Local energies of the spin-(½, 1) Heisenberg chain with single-ion anisotropy

Each cell n ∈ ℤ has spins aₙ and bₙ of lengths ½ and 1 (ħ = 1), and

H = Σₙ [aₙ·bₙ + bₙ·aₙ₊₁ − (bᶻₙ)²].

Bound the ground-state energy per cell, e, by Barta's inequality with Jastrow functions.

Bounds are rounded outwards (lower ones down, upper ones and ⟨H⟩ up). Gaps come from the printed bounds.

Turning every aₙ by π about z leaves no positive off-diagonal element. The ground state is then nonnegative, so for any ψ > 0, e is an average of the local energy Hψ/ψ per cell over configurations, and at least its minimum. For spins of length s and z component m, put ψ = φ Π √binomial(2s, s + m). A step from m to m ± 1 then contributes s ∓ m in place of a square root. A pattern lists the sites in the order a₁, b₁, a₂, … and repeats. In patterns, +, 0 and − are m = 1, 0 and −1.

For φ = 1 the local energy is 0 on ↑+, −1 on ↑0, −4 on ↑−, −0.5 on ↑+↑0, −2 on ↑+↑− and −2.5 on ↑0↑−, and a search of all patterns finds nothing lower than −4.

For φ = Πₙ u^((bᶻₙ)²), lowering aᶻₙ and raising bᶻₙ multiplies φ by u^(2bᶻₙ + 1); lowering bᶻₙ and raising aᶻₙ₊₁, by u^(−2bᶻₙ + 1) (with the values before the move).

pattern | local energy | at u = 5/2
↑+ | 0 | 0.0000
↑0 | −u | −2.5000
↑− | −2 − 2u⁻¹ | −2.8000
↑+↑0 | −0.5u | −1.2500
↑0↑− | −1 − u⁻¹ − 0.5u | −2.6500

Each piece of the local energy depends on at most two consecutive spins, so a configuration is a path through overlapping words, and the lowest is a cycle. The table shows a few, including the lowest from a search of them all, the pattern ↑−, so e ≥ −2.8.

For φ = Πₙ u^(2 (aᶻₙbᶻₙ + bᶻₙaᶻₙ₊₁)) v^((bᶻₙ)²), lowering aᶻₙ and raising bᶻₙ multiplies φ by u^(−2bᶻₙ₋₁ − 2bᶻₙ + 2aᶻₙ₊₁ − 1) v^(2bᶻₙ + 1); lowering bᶻₙ and raising aᶻₙ₊₁, by u^(−2aᶻₙ + 2bᶻₙ + 2bᶻₙ₊₁ − 1) v^(−2bᶻₙ + 1).

pattern | local energy | at u = 11/15, v = 13/10
↑+ | 0 | 0.0000
↑0 | −v | −1.3000
↑− | −2 − 2u⁴v⁻¹ | −2.44493
↑+↑0 | −0.5u⁻²v | −1.2087
↑+↓− | −1 − u⁻²v⁻¹ | −2.4304
↑0↓0 | −u⁻²v | −2.4174

With words of four spins, the search finds no cycle below the pattern ↑−, so e ≥ −2.4450.

A matrix-product state of bond dimension 16 gives e ≤ −2.32790. Each row below optimizes one factor for every product of z components of its type and of even degree. Distances count places in the order above. The factors printed above were simplified, so a row of the same type can do better. A gap is the distance to −2.32790 as a fraction of that bound's depth below the infinite-temperature energy of −2/3.

products | factors | e ≥ | gap | some lowest patterns | ⟨H⟩ in ψ | time
one site | 1 | −2.733 | 24% | ↓+, ↓0 | −1.527 | 0.01 s
pairs, distance ≤ 1 | 3 | −2.444 | 7.0% | ↓+, ↑0↓0, ↑+↓+↑0↓−↑−↓0 | −2.056 | 0.03 s
pairs, distance ≤ 2 | 5 | −2.370 | 2.5% | ↑−, ↓+, ↑+↓− | −1.907 | 0.02 s
pairs, distance ≤ 3 | 7 | −2.369 | 2.5% | ↑−, ↓+, ↑0↓+↓0 | −1.919 | 0.04 s
pairs, distance ≤ 4 | 9 | −2.359 | 1.9% | ↑−, ↓+, ↑+↓+↓+↑− | −1.940 | 0.2 s
degree ≤ 4, distance ≤ 2 | 9 | −2.355 | 1.6% | ↑0, ↑−, ↓+ | −2.120 | 0.05 s
degree ≤ 4, distance ≤ 3 | 19 | −2.3364 | 0.51% | ↑−, ↓+, ↑+↓+↓+↓+↑− | −2.164 | 0.3 s

So local energies and that state give −2.3364 ≤ e ≤ −2.32790. The lower bound comes from the optimized factors of the row “degree ≤ 4, distance ≤ 3”, by a separate certificate that is not printed. For comparison, locally translation-invariant density matrices on seven spins give e ≥ −2.32815 (2 s), a gap of 0.00025, which is 34 times narrower than the 0.00850 of local energies. Altogether, with those density matrices, −2.32815 ≤ e ≤ −2.32790.